Ising model on the checkerboard lattice, with J₁, J₂, J₂′, J₃, J₅′ and J₆

The infinite checkerboard lattice consists of the integer points (x, y) with x + y odd, with metric R² = x² + y². Only symmetries that also keep the grid of points with x and y both even count. Each site has a spin σ = ±1, and H = Σ J σᵢσⱼ, counting each pair once, with couplings labelled by symmetry class.

class | R² | example | pairs per site
1 | 2 | (1,0) to (0,1) | 2
2 | 4 | (−1,0) to (1,0) | 1
2′ | 4 | (0,1) to (2,1) | 1
3 | 8 | (−1,0) to (1,2) | 2
5′ | 16 | (0,1) to (4,1) | 1
6 | 18 | (3,0) to (0,3) | 2

Bound the ground-state energy per site, E₀, for (J₁, J₂, J₂′, J₃, J₅′, J₆) = (4, 1, 1, 1, 1, 1), (−20, 4, 8, −12, 7, 8), (5, 2, −2, 1, −1, −1) and (12, 7, 2, 5, 2, −1).

With spatial averages C = ⟨σᵢσⱼ⟩, the energy per site is E = 2J₁C₁ + J₂C₂ + J₂′C₂′ + 2J₃C₃ + J₅′C₅′ + 2J₆C₆. An inequality that holds in every state of a small cluster can be averaged over all the cluster's symmetry images. That makes it a linear constraint on these moments in any configuration, periodic or not. Below, a, b, c, … are the values on a cluster's sites, in order, and brackets give the classes of their pairs. Each step adds a constraint that the last optimum violates, and minimizes E again. The steps were picked from a wider search, with the final certificate known.

For (4, 1, 1, 1, 1, 1), E = 8C₁ + C₂ + C₂′ + 2C₃ + C₅′ + 2C₆. Term by term, E ≥ −15 at the moments (C₁, C₂, C₂′, C₃, C₅′, C₆) = (−1, −1, −1, −1, −1, −1).
On the straight row a (0,−1), b (1,0), c (3,2) [ab in class 1; bc in 3; ac in 6], ⟨(a+b+c)²⟩ = 3 + 2C₁ + 2C₃ + 2C₆ ≥ 1, as the sum is odd, so L₁ = 1 + C₁ + C₃ + C₆ ≥ 0. It was −2 at the last optimum; now linear programming gives E ≥ −11 at (−1, −1, −1, −1, −1, 1).
On the right triangle a (1,0), b (0,1), c (2,1) [ab, ac in 1; bc in 2′], (a+b+c)² ≥ 1 gives L₂ = 1 + 2C₁ + C₂′ ≥ 0. It was −2; now E ≥ −9 at (−1, −1, 1, −1, −1, 1).
On (−2,1), (0,1), (2,1) [ab, bc in 2′; ac in 5′], (a−b+c)² ≥ 1 gives L₃ = 1 − 2C₂′ + C₅′ ≥ 0. It was −2; now E ≥ −7 at (−1, −1, 1, −1, 1, 1).
On (−1,0), (1,0), (0,1) [ac, bc in 1; ab in 2], (a+b+c)² ≥ 1 gives L₄ = 1 + 2C₁ + C₂ ≥ 0. It was −2; now E ≥ −6 at (−1/2, 0, 0, −1, −1, 1/2).
The certificate is E + 6 = 2L₁ + 2L₂ + (1/2)L₃ + L₄ + (1/2)(1 + C₅′), in which no term is negative. From above, a search of periodic cells suggests σ = −1 only where 3x + y ≡ 1, 3 mod 8 (8-site cell). Per cell 12 of 16, 4 of 8, 4 of 8, 8 of 16, 8 of 8 and 12 of 16 pairs are antiparallel, and the moments are (−1/2, 0, 0, 0, −1, −1/2), so E₀ = −6.
Relative to the ordering energy (a uniformly random configuration’s energy minus this one’s), 6, the gap went 150%, 83%, 50%, 17%, 0, and dropping one constraint reopens it to 50% (L₁), 50% (L₂), 17% (L₃) or 17% (L₄). The simpler choice of σ = −1 only where x ≡ 1 mod 2 (2-site cell) has moments (−1, 1, 1, 1, 1, −1), so the certificate's nonzero term is 1 + C₅′ = 2, and it lies (1/2)·2 = 1 above the lower bound.

For (−20, 4, 8, −12, 7, 8), E = −40C₁ + 4C₂ + 8C₂′ − 24C₃ + 7C₅′ + 16C₆. With L₁ to L₄, E ≥ −99 at (1, −1, −1, 1, −1, −1).
On the sites of L₁, (a−b+c)² ≥ 1 gives L₅ = 1 − C₁ − C₃ + C₆ ≥ 0. It was −2; now E ≥ −67 at (1, −1, −1, 1, −1, 1).
On the sites of L₂, (b+c−a)² ≥ 1 gives L₆ = 1 − 2C₁ + C₂′ ≥ 0. It was −2; now E ≥ −47 at (1/2, −1, 0, 1, −1, 1/2).
On the sites of L₄, (a+b−c)² ≥ 1 gives L₇ = 1 − 2C₁ + C₂ ≥ 0. It was −1; now E ≥ −43 at (1/2, 0, 0, 1, −1, 1/2).
On (0,−1), (−2,1), (2,1) [ab, ac in 3; bc in 5′], (b+c−a)² ≥ 1 gives L₈ = 1 − 2C₃ + C₅′ ≥ 0. It was −2; now E ≥ −35 at (1/2, 0, 0, 0, −1, −1/2).
On a (1,−2), b (3,0), c (0,1), d (4,1) [bd in 1; ab in 3; ac, bc in a further class 4, with R² = 10; cd in 5′; ad in 6], ⟨(a−b+c+2d)²⟩ = 7 − 4C₁ − 2C₃ + 4C₅′ + 4C₆ ≥ 1, so L₉ = 3 − 2C₁ − C₃ + 2C₅′ + 2C₆ ≥ 0. It was −1; now E ≥ −169/5 at (3/5, 1/5, 1/5, 1/5, −3/5, −1/5).
On a (−2,−1), b (2,−1), c (−1,0), d (1,0), e (0,1), f (−1,2), g (1,2) [ac, bd, ce, de, ef, eg in 1; cd, fg in 2; cf, dg in 2′; ae, be, cg, df in 3; ad, af, bc, bg in 4; ab in 5′; ag, bf in 6], ⟨(2a+2b−c−d−e+f+g)²⟩ = 13 − 8C₁ + 4C₂ − 4C₂′ − 12C₃ + 8C₅′ + 8C₆ ≥ 1, so L₁₀ = 3 − 2C₁ + C₂ − C₂′ − 3C₃ + 2C₅′ + 2C₆ ≥ 0. It was −2/5; now E ≥ −33 at (2/3, 1/3, 1/3, 1/3, −1/3, 0).
The certificate is E + 33 = 12L₅ + 10L₆ + 2L₇ + 3L₈ + 2L₁₀. Take σ = −1 only where x − y ≡ 1, 3, 5 mod 12 (12-site cell). Per cell 4 of 24, 4 of 12, 4 of 12, 8 of 24, 8 of 12 and 12 of 24 pairs are antiparallel, which matches the optimum, so E₀ = −33.
Relative to the ordering energy, 33, the gap went 200%, 103%, 42%, 30%, 6.1%, 2.4%, 0, and dropping one constraint reopens it to 48% (L₅), 51% (L₆), 12% (L₇), 9.1% (L₈) or 2.4% (L₁₀). For general couplings the multipliers are (−J₁ − J₂ − J₂′ − J₆)/2 on L₃, (−2J₁ − 2J₂ − 2J₂′ − 4J₃ − 4J₅′)/3 on L₅, (J₂′ + 2J₃ + 2J₅′ − 2J₁ − 2J₂)/3 on L₆, (2J₂ − J₁ − J₂′ − 2J₃ − 2J₅′ − 3J₆)/3 on L₇, (−J₁ − J₂ − J₂′ − 8J₃ − 2J₅′ − 9J₆)/6 on L₈ and (J₁ + J₂ + J₂′ + 2J₃ + 2J₅′ + 3J₆)/3 on L₁₀. Varying J₂′ alone, the proof holds for 2 ≤ J₂′ ≤ 8. Below 2 the structure is beaten by σ = +1 everywhere, with moments (1, 1, 1, 1, 1, 1).

For (5, 2, −2, 1, −1, −1), E = 10C₁ + 2C₂ − 2C₂′ + 2C₃ − C₅′ − 2C₆. With L₁ to L₁₀, E ≥ −15 at (−1, 1, 1, −1, 1, 1).
On (0,−1), (1,0), (2,1) [ab, bc in 1; ac in 3], (a+b+c)² ≥ 1 gives L₁₁ = 1 + 2C₁ + C₃ ≥ 0. It was −2; now E ≥ −11 at (−1, 1, 1, 1, 1, 1).
On the sites of L₁, (a+b−c)² ≥ 1 gives L₁₂ = 1 + C₁ − C₃ − C₆ ≥ 0. It was −2; now E ≥ −29/3 at (−1/3, −1/3, 1, −1/3, 1, 1).
On a (1,−2), b (−2,1), c (0,1), d (1,0) [cd in 1; bc, da in 2′; ab in 6], one of a = b, b = c, c ≠ d, d = a must fail. Their failure rates obey (1 − C₆)/2 + 2(1 − C₂′)/2 + (1 + C₁)/2 ≥ 1, or L₁₃ = 2 + C₁ − 2C₂′ − C₆ ≥ 0. It was −4/3; now E ≥ −25/3 at (−1/3, −1/3, 1/3, −1/3, 1, 1).
On a (1,0), b (1,4), c (4,1), d (0,1) [da in 1; ab, cd in 5′; bc in 6], one of a = b, b = c, c = d, d ≠ a must fail. Their failure rates obey 2(1 − C₅′)/2 + (1 − C₆)/2 + (1 + C₁)/2 ≥ 1, or L₁₄ = 2 + C₁ − 2C₅′ − C₆ ≥ 0. It was −4/3; now E ≥ −23/3 at (−1/3, −1/3, 1/3, −1/3, 1/3, 1).
On the parallelogram a (0,3), b (−2,3), c (1,0), d (3,0) [cd in 2; ab in 2′; bc, da in 6], one of a = b, b = c, c ≠ d, d = a must fail. Their failure rates obey (1 − C₂′)/2 + 2(1 − C₆)/2 + (1 + C₂)/2 ≥ 1, or L₁₅ = 2 + C₂ − C₂′ − 2C₆ ≥ 0. It was −2/3; now E ≥ −53/7 at (−3/7, −1/7, 3/7, −1/7, 3/7, 5/7).
On a (1,−2), b (0,−1), c (1,0), d (0,1), e (4,1), f (3,2), add these lines, whose means follow the arrows:
  2(bc + cd) + ef − ab → 4C₁
  2bd → 2C₂
  −5ac → −5C₂′
  −2cf → −2C₃
  −de → −C₅′
  −2bf − 4ae → −6C₆
  3ce − ad − 2df → 0, in class 4
  af − be → 0, in a further class 7′, with R² = 20
Over 2⁶ states the least sum is −8, so L₁₆ = 8 + 4C₁ + 2C₂ − 5C₂′ − 2C₃ − C₅′ − 6C₆ ≥ 0. It was −4/7; now E ≥ −15/2 at (−1/2, 0, 1/2, 0, 1/2, 1/2).
The certificate is E + 15/2 = (7/4)L₄ + (19/8)L₁₁ + (1/8)L₁₂ + (11/16)L₁₃ + (7/16)L₁₄ + (1/8)L₁₆. Take σ = −1 only at (1,−2), (3,−2), (1,0), (0,1), (2,1), (0,3), (2,3), (1,4), with periods (4,0), (0,8) (16-site cell). Per cell 24 of 32, 8 of 16, 4 of 16, 16 of 32, 4 of 16 and 8 of 32 pairs are antiparallel, which matches the optimum, so E₀ = −15/2.
Relative to the ordering energy, 15/2, the gap went 100%, 47%, 29%, 11%, 2.2%, 0.95%, 0, and dropping one constraint reopens it to 47% (L₄), 38% (L₁₁), 0.95% (L₁₂), 3.5% (L₁₃), 5.2% (L₁₄) or 0.95% (L₁₆). As C₅′ = 1/2 − (1/4)L₄ + (3/8)L₁₁ + (1/8)L₁₂ − (5/16)L₁₃ − (9/16)L₁₄ + (1/8)L₁₆, any configuration within ε of E₀ has 1/2 − (9/7)ε ≤ C₅′ ≤ 1/2 + ε.

For (12, 7, 2, 5, 2, −1), E = 24C₁ + 7C₂ + 2C₂′ + 10C₃ + 2C₅′ − 2C₆. With L₁ to L₁₆, E ≥ −23 at (0, −1, −1, −1, −1, 1).
On the sites of L₈, (a+b+c)² ≥ 1 gives L₁₇ = 1 + 2C₃ + C₅′ ≥ 0. It was −2; now E ≥ −127/7 at (−1/7, −5/7, −5/7, −5/7, 3/7, 1).
On (−1,0), (1,0), (1,2) [ab in 2; bc in 2′; ac in 3], (a+b+c)² ≥ 1 gives L₁₈ = 1 + C₂ + C₂′ + C₃ ≥ 0. It was −8/7; now E ≥ −17 at (−1/3, −1/3, −1/3, −1/3, −1/3, 1).
On the centred square a (0,−1), b (2,−1), c (1,0), d (0,1), e (2,1) [ac, bc, cd, ce in 1; ad, be in 2; ab, de in 2′; ae, bd in 3], ⟨(a+b+c+d+e)²⟩ = 5 + 8C₁ + 4C₂ + 4C₂′ + 4C₃ ≥ 1, so L₁₉ = 1 + 2C₁ + C₂ + C₂′ + C₃ ≥ 0. It was −2/3; now E ≥ −77/5 at (−2/5, −1/5, 1/5, −1/5, −3/5, 4/5).
On a (1,4), b (4,1), c (0,1), d (1,0) [cd in 1; bc, da in 5′; ab in 6], one of a = b, b ≠ c, c ≠ d, d ≠ a must fail. Their failure rates obey (1 − C₆)/2 + 2(1 + C₅′)/2 + (1 + C₁)/2 ≥ 1, or L₂₀ = 2 + C₁ + 2C₅′ − C₆ ≥ 0. It was −2/5; now E ≥ −167/11 at (−4/11, −3/11, 3/11, −3/11, −5/11, 8/11).
On a (3,−2), b (0,−1), c (3,0), d (0,1), e (3,2) [bd in 2; ac, ce in 2′; ab, bc, cd, de in 4; ae in 5′; ad, be in 6], ⟨(b+c+d−a−e)²⟩ = 5 + 2C₂ − 4C₂′ + 2C₅′ − 4C₆ ≥ 1, so L₂₁ = 2 + C₂ − 2C₂′ + C₅′ − 2C₆ ≥ 0. It was −8/11; now E ≥ −73/5 at (−2/5, −1/5, 1/5, −1/5, −3/5, 2/5).
On a (0,−1), b (−1,0), c (1,0), d (3,0), e (0,1) [ab, ac, be, ce in 1; ae, bc, cd in 2; ad, de in 4; bd in a further class 5, with R² = 16], ⟨(a+b+c−d+e)²⟩ = 5 + 8C₁ + 2C₂ − 4C₄ − 2C₅ ≥ 1, so 2 + 4C₁ + C₂ − 2C₄ − C₅ ≥ 0. On a (0,−1), b (−1,0), c (1,0), d (−2,1), e (2,1) [ab, ac, bd, ce in 1; bc in 2; ad, ae in 3; be, cd in 4; de in 5′], ⟨(a+b+c+d+e)²⟩ = 5 + 8C₁ + 2C₂ + 4C₃ + 2C₅′ + 4C₄ ≥ 1, so 2 + 4C₁ + C₂ + 2C₃ + C₅′ + 2C₄ ≥ 0. On a (−1,0), b (1,0), c (3,0), d (0,3), e (2,3) [ab, bc in 2; de in 2′; ad, bd, be, ce in 4; ac in 5; ae, cd in 6], ⟨(a+b+c−d−e)²⟩ = 5 + 4C₂ + 2C₂′ − 4C₆ − 8C₄ + 2C₅ ≥ 1, so 2 + 2C₂ + C₂′ − 2C₆ − 4C₄ + C₅ ≥ 0. Adding these three with weights 1, 3 and 1 cancels C₄ and C₅ and leaves L₂₂ = 10 + 16C₁ + 6C₂ + C₂′ + 6C₃ + 3C₅′ − 2C₆ ≥ 0. It was −6/5; now E ≥ −14 at (−5/12, −1/6, 1/6, −1/6, 0, 3/4).
The certificate is E + 14 = L₄ + (9/2)L₁₁ + (5/2)L₁₉ + (1/2)L₂₁ + (1/2)L₂₂. Take σ = −1 only at (1,−2), (1,0), (−2,1), (0,1), (2,1), (1,2), (1,4), (0,5), with periods (4,−4), (2,6) (16-site cell). Per cell 20 of 32, 12 of 16, 4 of 16, 24 of 32, 8 of 16 and 12 of 32 pairs are antiparallel, and the moments are (−1/4, −1/2, 1/2, −1/2, 0, 1/4), so E₀ = −14.
Relative to the ordering energy, 14, the gap went 64%, 30%, 21%, 10%, 8.4%, 4.3%, 0, and dropping one constraint reopens it to 7.1% (L₄), 27% (L₁₁), 7.8% (L₁₉), 1.4% (L₂₁) or 4.3% (L₂₂). The simpler choice of σ = −1 only where 3x + y ≡ 1, 3 mod 8 (8-site cell) has moments (−1/2, 0, 0, 0, −1, −1/2), so the certificate's nonzero term is L₂₁ = 2, and it lies (1/2)·2 = 1 above the lower bound.

The searches whose results were kept took 1 s.